Cutting a 12-site piece of the triangular lattice into fragments: lower bounds in the Hubbard model

The sites, with one orbital each, lie on a triangular grid:

       1
         2
   3   4   5   6
 7   8       9  10
      11  12

The 17 nearest-neighbour bonds are 1–2, 3–4–5–6, 7–8, 9–10, 11–12, 2–4, 2–5, 3–7, 3–8, 4–8, 5–9, 6–9, 6–10, 8–11 and 9–12. The Hamiltonian is H = −t Σ hᵢⱼ + Σ εᵢnᵢ + U Σ nᵢ↑nᵢ↓, where hᵢⱼ = Σσ (c†ᵢσ cⱼσ + h.c.) hops along a bond. Here t = 1 and U = 8, so energies are in units of t. The site energy εᵢ is −3 on site 2, and 0 elsewhere.

We bound E₀, the lowest energy of this finite lattice model with 11 electrons, using interacting pieces of at most five sites.

Bounds are rounded outwards (lower ones down, upper ones up), unless marked “about”. Gaps and percentages come from the printed numbers.

From above, the best determinant found gives −8.174 and a Lanczos vector of spin 1/2 over 731,808 determinants gives E₀ ≤ −9.914, with a hopping energy of −10.5. For a lower bound, put xᵢ = nᵢ − 1 and qᵢ = xᵢ²/2. Since Σxᵢ = −1, the on-site terms equal 8Σqᵢ − 3x₂ − 7, and any multiple μ(Σxᵢ + 1) can be subtracted. If H is cut into pieces, E₀ is at least the sum of their lowest eigenvalues, each taken over all electron numbers N and spins S (Anderson's bound).

Start with the stars (a site and its neighbours). A piece that lies inside a larger one is dropped. Each term is shared equally among those of the seven pieces that contain it. Here μ = −1.8, which leaves a constant of −5.2. Like pieces share a row.

piece | how many | N, S | energy ≥
−h₁₂ − (1/3)(h₂₄ + h₂₅ + h₄₅) + 8q₁ + (8/3)q₂ + 2(q₄ + q₅) + 1.8x₁ − 0.4x₂ + 0.45(x₄ + x₅) | 1 | 4, 0 | −1.051
−(1/3)(h₂₄ + h₂₅ + h₄₅) − 0.5(h₃₄ + h₃₈ + h₄₈) + (8/3)(q₂ + q₈) + 4q₃ + 2(q₄ + q₅) − 0.4x₂ + 0.9x₃ + 0.45(x₄ + x₅) + 0.6x₈ | 2 | 4, 0 | −1.099
−0.5(h₃₄ + h₃₈ + h₄₈ + h₈,₁₁) − (h₃₇ + h₇₈) + 4q₃ + 2q₄ + 8q₇ + (8/3)(q₈ + q₁₁) + 0.9x₃ + 0.45x₄ + 1.8x₇ + 0.6(x₈ + x₁₁) | 2 | 4, 0 | −1.607
−0.5(h₈,₁₁ + h₁₁,₁₂) + (8/3)(q₈ + q₁₁ + q₁₂) + 0.6(x₈ + x₁₁ + x₁₂) | 2 | 3, 1/2 | −0.499

So E₀ ≥ −5.2 − 1.051 − 2×1.099 − 2×1.607 − 2×0.499 = −12.661. The pieces' ground states disagree: ⟨h₂₄⟩ is 0.27 in {1, 2, 4, 5} but 1.13 in {2, 4, 5, 6, 9} (the symmetry-averaged trial state has 0.46), and ⟨q₈⟩ is 0.039 in {8, 11, 12} but 0.238 in {3, 4, 7, 8, 11} (the trial state has 0.118). Moving a little of a term to the piece where it contributes the higher energy raises the sum.

The next table tunes the shares, then adds a free-electron piece that spans the whole graph (its minimum is −Σ|one-electron levels|), and then lets overlapping pieces trade terms Sᵢ·Sⱼ, xᵢxⱼ and longer hops that cancel in the sum. Each entry has its own tuned μ.

pieces | how many | sites in each | equal | tuned | free piece | trades | gap/hopping energy | seconds
bonds | 17 | 2 | −21.81 | −21.46 | −16.65 | −16.65 | 64% | 0.8
stars | 7 | 3–5 | −12.56 | −11.02 | −11.02 | −10.98 | 10% | 2.0
connected triples | 27 | 3 | −16.46 | −13.54 | −13.46 | −13.20 | 31% | 2.2
connected sets of four | 44 | 4 | −15.61 | −11.46 | −11.46 | −11.32 | 13% | 15

For the stars, the three steps remove 58%, 0% and 2% of the equal shares' gap. Without the free piece, the tuned bonds do worse than simply dropping U, which gives about −21.10.

Here is a whole certificate on the stars, with the shares from the column “tuned” rounded. Here μ = −1.76, which leaves a constant of −5.24. Copies are images under the symmetry (3↔6, 4↔5, 7↔10, 8↔9, 11↔12). A piece's slack is its mean in the symmetry-averaged trial state less its bound.

piece | copies | N, S | energy ≥ | slack
−h₁₂ − 0.71(h₂₄ + h₂₅) − 0.26h₄₅ + 8q₁ + 7.06q₂ + 1.33(q₄ + q₅) + 1.76x₁ − 0.88x₂ + 0.29(x₄ + x₅) | 1 | 4, 1 | −1.001 | 0.117
−0.22h₂₄ − 0.07h₂₅ − 0.27h₃₄ − 0.05h₃₈ − 0.37h₄₅ − 0.25h₄₈ + 0.47q₂ + 0.65q₃ + 3.49q₄ + q₅ + 0.37q₈ − 0.18x₂ + 0.15x₃ + 0.83x₄ + 0.26x₅ + 0.07x₈ | 2 | 5, 1/2 | −0.459 | 0.152
−0.73h₃₄ − (h₃₇ + h₇₈) − 0.95h₃₈ − 0.75h₄₈ − 0.63h₈,₁₁ + 7.35q₃ + 2.18q₄ + 8q₇ + 7.01q₈ + 2.25q₁₁ + 1.61x₃ + 0.38x₄ + 1.76x₇ + 1.45x₈ + 0.43x₁₁ | 2 | 5, 1/2 | −1.510 | 0.235
−0.37h₈,₁₁ − 0.5h₁₁,₁₂ + 0.62q₈ + 4.16q₁₁ + 1.59q₁₂ + 0.24x₈ + 0.83x₁₁ + 0.5x₁₂ | 2 | 2, 0 | −0.426 | 0.113

So E₀ ≥ −5.24 − 1.001 − 2×0.459 − 2×1.510 − 2×0.426 = −11.031. The slacks of all copies add up to 1.117, which is this certificate's gap, and 42% of that lies in the piece on {3, 4, 7, 8, 11} and its image. The best entry in the table of all the cuts gives −10.98 ≤ E₀ ≤ −9.914.